A sum of squares for two coupled anharmonic coordinates

A particle in two dimensions has H = −∇² + V with V = 2x²y² + y⁴/2 + 4x² + y²/2 (ħ²/2m = 1). E₀ is its lowest energy. Enclose E₀ between a sum of squares and a Gaussian.

Bounds are rounded outwards (lower ones down, upper ones up). Gaps and percentages come from the rounded numbers as printed.

For any real vector field W, H = ΣAᵢ†Aᵢ + U with Aᵢ = ∂ᵢ + Wᵢ and U = V + div W − |W|². So E₀ ≥ min U.

W = (x, y) has div W = 2 and |W|² = x² + y², so
  U = 2x²y² + y⁴/2 + 3x² − y²/2 + 2
    = (1/2)(y² − 1/2)² + 2x²y² + 3x² + 15/8
and E₀ ≥ 15/8 > 1.87.

W = (2x, y) has div W = 3 and |W|² = 4x² + y², so
  U = 2x²y² + y⁴/2 − y²/2 + 3
    = (1/2)(y² − 1/2)² + 2x²y² + 23/8
and E₀ ≥ 23/8 > 2.87.

Upper bound. Let ψ² be Gaussian with variances (α, β) and mean 0, so that its kinetic energy is 1/(4α) + 1/(4β). Here ⟨V⟩ = 2αβ + 3β²/2 + 4α + β/2. With α = 1/4 and β = 1/3, E₀ ≤ (1 + 3/4) + (1/6 + 1/6 + 1 + 1/6) = 13/4 = 3.25.

So 2.87 ≤ E₀ ≤ 3.25, a gap of 12% of the zero-point energy. Numerically (uncertified) E₀ ≈ 3.229. On the same scale the lower bounds 1.87 and 2.87 miss it by 42% and 11%, and the upper by 0.65%.